Ising model on the square-kagome lattice, with J₁, J₂, W₁, W₂ and h

The infinite square-kagome lattice has sites (−1,−1), (1,−1), (−1,1), (1,1) of type A and (3,0), (0,3) of type B, repeated with periods (6,0) and (0,6), with metric R² = x² + y². Each site has a spin σ = ±1, and H = Σ J σᵢσⱼ + Σ W σᵢσⱼσₖ − Σ h σᵢ, counting each pair once, with couplings labelled by symmetry class. W₁ acts on every image of the triangle (1,−1), (3,0), (1,1) (2/3 per site). W₂ acts on every image of the right triangle (1,−1), (−1,1), (1,1) (2/3 per site).

class | R² | example | pairs per site
1 | 4 | (−1,1) to (1,1), A–A | 2/3
2 | 5 | (1,1) to (3,0), A–B | 4/3

Bound the ground-state energy per site, E₀, for (J₁, J₂, W₁, W₂, h) = (8, −6, −2, 3, 3), (8, 8, 2, 4, 25) and (−12, −11, 1, 4, 1).

With spatial averages M = ⟨σ⟩, C = ⟨σᵢσⱼ⟩ and T = ⟨σᵢσⱼσₖ⟩, the energy per site is E = (2/3)J₁C₁ + (4/3)J₂C₂ + (2/3)W₁T₁ + (2/3)W₂T₂ − (2/3)hM_A − (1/3)hM_B. An inequality that holds in every state of a small cluster can be averaged over all the cluster's symmetry images. That makes it a linear constraint on these moments in any configuration, periodic or not. Below, a, b, c, … are the values on a cluster's sites, in order, and brackets give the classes of their pairs. Each step adds a constraint that the last optimum violates, and minimizes E again. The steps were picked from a wider search, with the final certificate known.

For (8, −6, −2, 3, 3), E = −2M_A − M_B + (16/3)C₁ − 8C₂ − (4/3)T₁ + 2T₂. Term by term, E ≥ −59/3 at the moments (M_A, M_B, C₁, C₂, T₁, T₂) = (1, 1, −1, 1, 1, −1).
On the pair a (−1,1), b (1,1) [types AA; in class 1], L₁ = ⟨(1−a)(1−b)⟩ = 1 − 2M_A + C₁ ≥ 0. It was −2 at the last optimum; now linear programming gives E ≥ −53/3 at (0, 1, −1, 1, 1, −1).
On (3,0), (1,1) [types BA; in class 2], L₂ = ⟨(1−a)(1+b)⟩ = 1 + M_A − M_B − C₂ ≥ 0. It was −1; now E ≥ −50/3 at (0, 0, −1, 1, 1, −1).
On the triangle a (1,−1), b (3,0), c (1,1) [types ABA; ac in class 1; ab, bc in 2], ⟨(a−b+c)²⟩ = 3 + 2C₁ − 4C₂ ≥ 1, as the sum is odd, so L₃ = 1 + C₁ − 2C₂ ≥ 0. It was −2; now E ≥ −29/3 at (0, 1, −1, 0, 1, −1).
On (1,−1), (3,0), (1,1) [types ABA; ac in 1; ab, bc in 2; abc in T₁], L₄ = ⟨(1+a)(1−b)(1+c)⟩ = 1 + 2M_A − M_B + C₁ − 2C₂ − T₁ ≥ 0. It was −2; now E ≥ −9 at (1, 1, 1, 1, 1, −1).
On (1,−1), (−1,1), (1,1) [types AAA], add these lines, whose means follow the arrows:
  −(a + b) → −2M_A
  −(ac + bc) → −2C₁
  2abc → 2T₂
Over 2³ states the least sum is −2, so L₅ = 1 − M_A − C₁ + T₂ ≥ 0. It was −2; now E ≥ −73/9 at (1/3, −1/3, −1/3, 1/3, 1, −1).
On the square a (−1,−1), b (1,−1), c (−1,1), d (1,1) [types AAAA], add:
  ab + ac + bd + cd → 4C₁
  2(abc + abd + acd + bcd) → 8T₂
Over 2⁴ states the least sum is −4, so L₆ = 1 + C₁ + 2T₂ ≥ 0. It was −4/3; now E ≥ −22/3 at (1/2, 0, 0, 1/2, 1, −1/2).
The certificate is E + 22/3 = (19/12)L₁ + 3L₃ + L₄ + (5/6)L₅ + (7/12)L₆ + (1/3)(1 − T₁), in which no term is negative. From above, a search of periodic cells suggests σ = −1 only where x − y ≡ 2, 3, 4 mod 12 (12-site cell). Per cell 4 of 8 and 4 of 16 pairs are antiparallel, which matches the optimum, so E₀ = −22/3.
Relative to the ordering energy (a uniformly random configuration’s energy minus this one’s), 22/3, the gap went 168%, 141%, 127%, 32%, 23%, 11%, 0, and dropping one constraint reopens it to 32% (L₁), 50% (L₃), 14% (L₄), 23% (L₅) or 11% (L₆). For general couplings the multipliers are (2J₁ + 2J₂ − W₂ + 6h)/12 on L₁, (−2J₂ − h)/3 on L₃, h/3 on L₄, (W₂ + 2h − 2J₁ − 2J₂)/6 on L₅, (2J₁ + 2J₂ + 3W₂ − 2h)/12 on L₆ and (−2W₁ − h)/3 on (1 − T₁). Varying J₂ alone, the proof holds for −19/2 ≤ J₂ ≤ −7/2. Below −19/2 the structure is beaten by σ = +1 everywhere, with moments (1, 1, 1, 1, 1, 1). Above −7/2 it is beaten by σ = +1 only where x + y ≡ 1, 2 mod 3 (6-site cell), with moments (0, −1, −1, 0, 1, 0).

For (8, 8, 2, 4, 25), E = −(50/3)M_A − (25/3)M_B + (16/3)C₁ + (32/3)C₂ + (4/3)T₁ + (8/3)T₂. With L₁ to L₆, E ≥ −30 at (1/2, 1, 0, −1, −1, −1/2).
On the sites of L₂, L₇ = ⟨(1−a)(1−b)⟩ = 1 − M_A − M_B + C₂ ≥ 0. It was −3/2; now E ≥ −35/2 at (1/2, −1/2, 0, −1, −1, −1/2).
On the sites of L₃, (a+b+c)² ≥ 1 gives L₈ = 1 + C₁ + 2C₂ ≥ 0. It was −1; now E ≥ −49/3 at (1/2, 0, 0, −1/2, −1, −1/2).
The certificate is E + 49/3 = (23/6)L₁ + (2/3)L₅ + L₆ + (25/3)L₇ + (7/6)L₈ + (4/3)(1 + T₁). Take σ = −1 only where x + y ≡ 2, 4, 9 mod 12 (12-site cell). Per cell 4 of 8 and 12 of 16 pairs are antiparallel, which matches the optimum, so E₀ = −49/3.
Relative to the ordering energy, 49/3, the gap went 84%, 7.1%, 0, and dropping one constraint reopens it to 43% (L₁), 8.2% (L₅), 8.2% (L₆), 78% (L₇) or 7.1% (L₈). The simpler choice of σ = −1 only where x − y ≡ 1, 2 mod 3 (6-site cell) has moments (0, 1, −1, 0, −1, 0), so the certificate's nonzero term is L₅ = 2, and it lies (2/3)·2 = 4/3 above the lower bound.

For (−12, −11, 1, 4, 1), E = −(2/3)M_A − (1/3)M_B − 8C₁ − (44/3)C₂ + (2/3)T₁ + (8/3)T₂. With L₁ to L₈, E ≥ −25 at (−1, −1, 1, 1, −1, −1).
The certificate is E + 25 = (1/3)L₂ + L₅ + 7(1 − C₁) + (43/3)(1 − C₂) + (2/3)(1 + T₁) + (5/3)(1 + T₂). Take σ = −1 everywhere. Per cell 0 of 4 and 0 of 8 pairs are antiparallel, which matches the optimum, so E₀ = −25.
Relative to the ordering energy, 25, dropping one constraint reopens the gap to 8.0% (L₅). Dropping just L₂ costs nothing. As M_A = −1 − L₅ + (1 − C₁) + (1 + T₂), and M_A ≥ −1 always, any configuration within ε of E₀ has −1 ≤ M_A ≤ −1 + (3/5)ε.

The searches whose results were kept took 0.3 s.